Relaxation rate of a kinetically constrained three-state chain

In equilibrium the sites of an infinite chain independently hold 0, 1 or 2, with probabilities 1/6, 1/2 and 1/3. Site i is redrawn at rate 1 in the surroundings 0·1, 1·0, 1·1, 2·0, 2·1 and at rate 2 in the surroundings 0·2, 2·2 (the dot is site i), and is frozen otherwise. Bound the generator's gap Δ.

All bounds are rounded outwards (lower ones down, upper ones up). The percentage width comes from the printed bounds, as does the percentage after “at least”, which is rounded down.

Minus the generator is H = Σhᵢ, where hᵢ = g(1 − average over site i), and the rate g depends on the context, which is written with a dot for that site. A site with 1 on its right is always mobile, so that string can spread to free any site, and only constants are invariant.

On 2 free sites (in parentheses) between fixed ones, the slowest blocks of H are
1(00,01,02,10,11,20,21,22)2: [[15,−6,−4,−3,0,−2,0,0], [−2,11,−4,0,−3,0,−2,0], [−2,−6,8,0,0,0,0,0], [−1,0,0,3,0,−2,0,0], [0,−1,0,0,3,0,−2,0], [−1,0,0,−3,0,14,−6,−4], [0,−1,0,0,−3,−2,10,−4], [0,0,0,0,0,−2,−6,8]]/6, characteristic polynomial x(x − 3)(3x² − 9x + 5)(3x² − 9x + 4)(x² − 3x + 1), eigenvalues 0, (3 − √5)/2, (9 − √33)/6, (9 − √21)/6, (9 + √21)/6, …
2(00,01,02,10,11,12,20,21,22)2: [[15,−6,−4,−3,0,0,−2,0,0], [−2,11,−4,0,−3,0,0,−2,0], [−2,−6,18,0,0,−6,0,0,−4], [−1,0,0,3,0,0,−2,0,0], [0,−1,0,0,3,0,0,−2,0], [0,0,−2,0,0,6,0,0,−4], [−1,0,0,−3,0,0,14,−6,−4], [0,−1,0,0,−3,0,−2,10,−4], [0,0,−2,0,0,−6,−2,−6,16]]/6, characteristic polynomial x(x − 3)(x² − 3x + 1)(3x² − 15x + 14)(3x³ − 15x² + 19x − 6), eigenvalues 0, (3 − √5)/2, 0.481, (15 − √57)/6, 1.29, …

A short certificate, checked exactly, is M = 0.36{h₁,h₂} + 0.38{h₂,h₃} + 0.26{h₃,h₄} + 0.6{h₁,h₃} + 0.4{h₂,h₄} + {h₁,h₄} + ΣᵢΣ_P aᵢ(P) g(P) Pᵢ ≥ 0, where h = Σg(P) P, with one projector P for each context:
context | g | a₁, a₂, a₃, a₄ | g − Σa
0·1 | 1 | 0.14, 0.3, 0.25, 0.06 | 0.25
0·2 | 2 | 0.3, 0.55, 0.7, 0.2 | 0.25
1·0 | 1 | 0.13, 0.3, 0.25, 0.07 | 0.25
1·1 | 1 | 0.25, 0.39, 0.15, −0.04 | 0.25
2·0 | 1 | 0.13, 0.29, 0.25, 0.08 | 0.25
2·1 | 1 | 0.2, 0.24, 0.2, 0.11 | 0.25
2·2 | 2 | 0, 0.45, 0.85, 0.45 | 0.25
The anticommutators have total weight 1 at each distance up to 3, as in H², and farther terms commute and have products ≥ 0. So the translates of M add up to at most H² − 0.25H, and Δ ≥ 0.25.

Upper bounds. A test function Σₓe^(ikx)uₓ gives Δ ≤ f/S, its Dirichlet form over its variance, per site. Below, [w] is 1 where the string w occurs and 0 elsewhere. For u = [12] at k = π, f sums probability × rate × |change|² over one direction of each move that contributes: 0(1→0)2 1/36 × 1/3 × 1; 0(2→1)2 1/54 × 1 × 1; 1(2→0)0 1/36 × 1/6 × 1; 1(2→0)1 1/12 × 1/6 × 1; 1(2→1)0 1/36 × 1/2 × 1; 1(2→1)1 1/12 × 1/2 × 1; 2(1→0)2 1/18 × 1/3 × 1; 2(2→1)2 1/27 × 1 × 1. S is the Fourier sum of the covariances at all distances. The best few distinct bounds from each length of string, with k the best multiple of π/2 or π/3 for each u:
u | mean | covariance at distance 0, 1, … | k | S | f | Δ ≤
[0] | 1/6 | 5/36 | 0 | 5/36 | 175/1296 | 35/36
[10] | 1/12 | 11/144, −1/144 | π | 13/144 | 41/432 | 41/39
[12] | 1/6 | 5/36, −1/36 | π | 7/36 | 17/108 | 17/21
[102] | 1/36 | 35/1296, −1/1296, −1/1296 | π/2 | 37/1296 | 43/1296 | 43/37
[112] | 1/12 | 11/144, −1/144, −1/144 | π | 11/144 | 7/108 | 28/33
Optimizing u on 1, 2, 3, 4, 5 sites (2, 6, 18, 54, 162 parameters, 0.1 s) gives Δ ≤ 35/36, 0.739, 0.493, 0.467, 0.465 at k = 0, π, π, π, π.

Lower bounds. Let εₘ be the least nonzero level of m consecutive terms with the worst fixed boundary. Terms more than 1 apart commute, so their products are ≥ 0, and ‖h‖ ≤ 2. Squaring the block and adding its translates, as Knabe did, then gives Δ ≥ (mεₘ − 2)/(m − 1), which no length below makes positive. More flexibly, a semidefinite program makes Σᵢⱼhᵢhⱼ/(m − |i − j|) − γΣhᵢ/m + Y⊗1 − 1⊗Y ≥ 0 on the block, where Y acts on the excited states of m − 1 terms, within each class of strings that they connect. Over all translates Y cancels and only distant products are missing, so H² ≥ γH and Δ ≥ γ.
m | largest matrix | εₘ ≥ | that boundary | unknowns in Y | γ | seconds
2 | 9 | 0.3819 | 1…2 | 21 | fails (≈ −0.25) | 0.03
3 | 27 | 0.1709 | 1…2 | 292 | 0.245 | 0.1
4 | 81 | 0.2197 | 1…2 | 3108 | 0.284 | 8
5 | 243 | 0.2273 | 1…2 | – | not run | 0.2

What mattered at m = 3. Each version of that inequality is limited by a worst block state (uncertified), whose products at distance 0, 1, … add up to about the best γ, in units of its energy. With Y = 0 it has 26, 49, 25% of its energy on successive terms, whereas Y forces equal shares.
version | % of its energy in the leading contexts | products by distance | γ
Y = 0 | 2·2: 35, 1·1: 25, 0·2: 19, 1·0: 8, the rest: 13 | 1.538, −2.020, 0.029 | none
no products beyond distance 1 | 2·2: 36, 0·2: 19, 2·1: 13, 1·0: 11, the rest: 21 | 1.549, −1.596 | none
full | 1·0: 30, 2·0: 16, 1·1: 14, 0·1: 11, the rest: 29 | 1.190, −1.012, 0.067 | 0.245

So 0.284 ≤ Δ ≤ 0.465, a width of 39% of the upper bound. The level ε₅ ≤ 0.2274, with 1, 5, 37, 41, 16% of its energy on successive terms, lies at least 19% below Δ: the ends put it inside the bulk gap.